A sum of squares for free fermions on a graph of six sites and eleven bonds

The c are fermion operators, and n = c†c. There are N particles. Enclose the lowest eigenvalue E₀ of
  (a) H = −n₁ + n₄ + n₅ − (3c†₁c₂ + 3c†₁c₃ + 3c†₂c₃ + 3c†₂c₄ + 3c†₂c₅ + 3c†₂c₆ + 3c†₃c₄ + 3c†₃c₅ + 3c†₃c₆ + 3c†₄c₆ + 3c†₅c₆ + h.c.); N = 4
  (b) H = −4n₁ − 3n₆ − (c†₁c₂ + c†₁c₃ − 2c†₂c₃ + c†₂c₄ + c†₂c₅ + c†₂c₆ + c†₃c₄ + c†₃c₅ + c†₃c₆ − 2c†₄c₆ − 2c†₅c₆ + h.c.); N = 3

Bounds are rounded outwards (lower ones down, upper ones up). Unless stated otherwise, percentages come from the rounded numbers as printed.

(a) The aim is to write the energy as a constant plus squares A†A, whose means cannot be negative. H is unchanged by complex conjugation and the site permutations (2 3) and (4 5). Average the ground state over the group that these generate, and write ≃ between operators that then have equal means. Then H ≃ −n₁ + 2n₄ − 12c†₁c₂ − 6c†₂c₃ − 24c†₂c₄ − 12c†₂c₆ − 12c†₄c₆. Take
  A₁ = 3c₁ − 5c₂ − 5c₃ + 5c₄ + 5c₅ − c₆
    A₁†A₁ = 9n₁ + 25n₂ + 25n₃ + 25n₄ + 25n₅ + n₆ − (15c†₁c₂ + 15c†₁c₃ − 15c†₁c₄ − 15c†₁c₅ + 3c†₁c₆ − 25c†₂c₃ + 25c†₂c₄ + 25c†₂c₅ − 5c†₂c₆ + 25c†₃c₄ + 25c†₃c₅ − 5c†₃c₆ − 25c†₄c₅ + 5c†₄c₆ + 5c†₅c₆ + h.c.) ≃ 9n₁ + 50n₂ + 50n₄ + n₆ − 60c†₁c₂ + 60c†₁c₄ − 6c†₁c₆ + 50c†₂c₃ − 200c†₂c₄ + 20c†₂c₆ + 50c†₄c₅ − 20c†₄c₆
  A₂ = 11c†₁ − 2c†₃ − 7c†₄ − 5c†₅ − 9c†₆
    A₂†A₂ = 280 − 121n₁ − 4n₃ − 49n₄ − 25n₅ − 81n₆ + (22c†₁c₃ + 77c†₁c₄ + 55c†₁c₅ + 99c†₁c₆ − 14c†₃c₄ − 10c†₃c₅ − 18c†₃c₆ − 35c†₄c₅ − 63c†₄c₆ − 45c†₅c₆ + h.c.) ≃ 280 − 121n₁ − 4n₂ − 74n₄ − 81n₆ + 44c†₁c₂ + 264c†₁c₄ + 198c†₁c₆ − 48c†₂c₄ − 36c†₂c₆ − 70c†₄c₅ − 216c†₄c₆
  A₃ = 5c†₁ + 5c†₂ + 9c†₃ + 8c†₄ + 5c†₆
    A₃†A₃ = 220 − 25n₁ − 25n₂ − 81n₃ − 64n₄ − 25n₆ − (25c†₁c₂ + 45c†₁c₃ + 40c†₁c₄ + 25c†₁c₆ + 45c†₂c₃ + 40c†₂c₄ + 25c†₂c₆ + 72c†₃c₄ + 45c†₃c₆ + 40c†₄c₆ + h.c.) ≃ 220 − 25n₁ − 106n₂ − 64n₄ − 25n₆ − 140c†₁c₂ − 80c†₁c₄ − 50c†₁c₆ − 90c†₂c₃ − 224c†₂c₄ − 140c†₂c₆ − 80c†₄c₆
  (Σn − 4) ≃ −4 + n₁ + 2n₂ + 2n₄ + n₆, whose mean is 0
Let W = A₁†A₁ + A₂†A₂ + 4A₃†A₃ + 189(Σn − 4), and compare it with the energy term by term:
operator | coefficient in W | in 48H
c†₁c₂ | −60 + 44 + 4·(−140) = −576 | −576
c†₂c₃ | 50 + 4·(−90) = −310 | −288
c†₂c₄ | −200 − 48 + 4·(−224) = −1144 | −1152
c†₂c₆ | 20 − 36 + 4·(−140) = −576 | −576
c†₄c₆ | −20 − 216 + 4·(−80) = −556 | −576
n₁ | 9 − 121 + 4·(−25) + 189 = −23 | −48
n₄ | 50 − 74 + 4·(−64) + 189·2 = 98 | 96
c†₁c₄ | 60 + 264 + 4·(−80) = 4 | 0
c†₁c₆ | −6 + 198 + 4·(−50) = −8 | 0
n₂ | 50 − 4 + 4·(−106) + 189·2 = 0 | 0
c†₄c₅ | 50 − 70 = −20 | 0
n₆ | 1 − 81 + 4·(−25) + 189 = 9 | 0
1 | 280 + 4·220 + 189·(−4) = 404 | 0
So 48H ≃ W − 404 − 25n₁ − 2n₄ − 9n₆ − 4c†₁c₄ + 8c†₁c₆ + 22c†₂c₃ − 8c†₂c₄ + 20c†₄c₅ − 20c†₄c₆. As ⟨W⟩ ≥ 0 and products of n's have means in [0, 1] and the other terms in [−½, ½], E₀ ≥ (−404 − 25 − 2 − 9 − 2 − 4 − 11 − 4 − 10 − 10)/48 = −481/48 ≥ −10.0209.

For an upper bound, take the state (unnormalized; a ket lists its sites' occupations, and its own creation operators stand in the order of those sites):
  6|111100⟩ − 6|111010⟩ − 6|110110⟩ − 4|110101⟩ + 4|110011⟩ + 6|101110⟩ + 4|101101⟩ − 4|101011⟩ + 5|011110⟩ + 4|011101⟩ − 4|011011⟩ on sites 1, 2, 3, 4, 5 and 6, with ⟨c†₁c₂⟩ = ⟨c†₁c₃⟩ = 62/265, ⟨c†₂c₃⟩ = −68/265, ⟨c†₂c₄⟩ = ⟨c†₂c₅⟩ = ⟨c†₃c₄⟩ = ⟨c†₃c₅⟩ = 36/265, ⟨c†₂c₆⟩ = ⟨c†₃c₆⟩ = 48/265, ⟨c†₄c₆⟩ = ⟨c†₅c₆⟩ = 68/265, ⟨n₁⟩ = 208/265, ⟨n₄⟩ = ⟨n₅⟩ = 181/265
This gives −12·(62/265) − 6·(−68/265) − 24·(36/265) − 12·(48/265) − 12·(68/265) = −2592/265 from the hopping and −208/265 + 2·(181/265) = 154/265 from the site terms. So ⟨H⟩ = −46/5 = −9.2.

Hence −10.0209 ≤ E₀ ≤ −9.2, a gap of 8.4% of the energy that the trial state gains by hopping (9.781). Numerically (uncertified) E₀ ≈ −9.2641, so the lower bound has 92% of the slack. Of the unrounded lower bound's slack in the ground state, in shares rounded to add up, the squares in turn hold 4%, 2%, 2%, and the leftover terms 92%.

(b) Average as before. Then H ≃ −4n₁ − 3n₆ − 4c†₁c₂ + 4c†₂c₃ − 8c†₂c₄ − 4c†₂c₆ + 8c†₄c₆. Take
  A₁ = 2c₁ − 7c₂ − 8c₃ + 5c₄ + 5c₅ + 5c₆
    A₁†A₁ = 4n₁ + 49n₂ + 64n₃ + 25n₄ + 25n₅ + 25n₆ − (14c†₁c₂ + 16c†₁c₃ − 10c†₁c₄ − 10c†₁c₅ − 10c†₁c₆ − 56c†₂c₃ + 35c†₂c₄ + 35c†₂c₅ + 35c†₂c₆ + 40c†₃c₄ + 40c†₃c₅ + 40c†₃c₆ − 25c†₄c₅ − 25c†₄c₆ − 25c†₅c₆ + h.c.) ≃ 4n₁ + 113n₂ + 50n₄ + 25n₆ − 60c†₁c₂ + 40c†₁c₄ + 20c†₁c₆ + 112c†₂c₃ − 300c†₂c₄ − 150c†₂c₆ + 50c†₄c₅ + 100c†₄c₆
  A₂ = 10c†₁ − 3c†₂ + 8c†₃ + c†₄ + c†₅ + c†₆
    A₂†A₂ = 176 − 100n₁ − 9n₂ − 64n₃ − n₄ − n₅ − n₆ + (30c†₁c₂ − 80c†₁c₃ − 10c†₁c₄ − 10c†₁c₅ − 10c†₁c₆ + 24c†₂c₃ + 3c†₂c₄ + 3c†₂c₅ + 3c†₂c₆ − 8c†₃c₄ − 8c†₃c₅ − 8c†₃c₆ − c†₄c₅ − c†₄c₆ − c†₅c₆ + h.c.) ≃ 176 − 100n₁ − 73n₂ − 2n₄ − n₆ − 100c†₁c₂ − 40c†₁c₄ − 20c†₁c₆ + 48c†₂c₃ − 20c†₂c₄ − 10c†₂c₆ − 2c†₄c₅ − 4c†₄c₆
  A₃ = 4c†₄ + 4c†₅ − 9c†₆
    A₃†A₃ = 113 − 16n₄ − 16n₅ − 81n₆ − (16c†₄c₅ − 36c†₄c₆ − 36c†₅c₆ + h.c.) ≃ 113 − 32n₄ − 81n₆ − 32c†₄c₅ + 144c†₄c₆
  (Σn − 3) ≃ −3 + n₁ + 2n₂ + 2n₄ + n₆, whose mean is 0
Let W = 2A₁†A₁ + 2A₂†A₂ + 3A₃†A₃ − 40(Σn − 3):
operator | in W | in 80H
c†₁c₂ | 2·(−60) + 2·(−100) = −320 | −320
c†₂c₃ | 2·112 + 2·48 = 320 | 320
c†₂c₄ | 2·(−300) + 2·(−20) = −640 | −640
c†₂c₆ | 2·(−150) + 2·(−10) = −320 | −320
c†₄c₆ | 2·100 + 2·(−4) + 3·144 = 624 | 640
n₁ | 2·4 + 2·(−100) − 40 = −232 | −320
n₆ | 2·25 + 2·(−1) + 3·(−81) − 40 = −235 | −240
c†₁c₄ | 2·40 + 2·(−40) = 0 | 0
c†₁c₆ | 2·20 + 2·(−20) = 0 | 0
n₂ | 2·113 + 2·(−73) − 40·2 = 0 | 0
n₄ | 2·50 + 2·(−2) + 3·(−32) − 40·2 = −80 | 0
c†₄c₅ | 2·50 + 2·(−2) + 3·(−32) = 0 | 0
1 | 2·176 + 3·113 − 40·(−3) = 811 | 0
So 80H ≃ W − 811 − 88n₁ + 80n₄ − 5n₆ + 16c†₄c₆. Thus E₀ ≥ (−811 − 88 − 5 − 8)/80 = −57/5 = −11.4.

For an upper bound, take the product:
  3|110⟩ − 3|101⟩ − |011⟩ on sites 1, 2 and 3, with ⟨c†₁c₂⟩ = ⟨c†₁c₃⟩ = 3/19, ⟨c†₂c₃⟩ = −9/19, ⟨n₁⟩ = 18/19
  2|100⟩ + 2|010⟩ − 5|001⟩ on sites 4, 5 and 6, with ⟨c†₄c₆⟩ = ⟨c†₅c₆⟩ = −10/33, ⟨n₆⟩ = 25/33
The blocks are created one after another. Between two of them, hopping has mean 0, and densities are independent. This gives −4·(3/19) + 4·(−9/19) + 8·(−10/33) = −3104/627 from the hopping and −4·(18/19) − 3·(25/33) = −1267/209 from the site terms. So ⟨H⟩ = −6905/627 ≤ −11.0127.

Hence −11.4 ≤ E₀ ≤ −11.0127, a gap of 7.8% of the energy that the trial state gains by hopping (4.951). Numerically E₀ ≈ −11.0776, so the lower bound has 83% of the slack. The squares hold 6%, 9%, 2%, and the leftover terms 83%.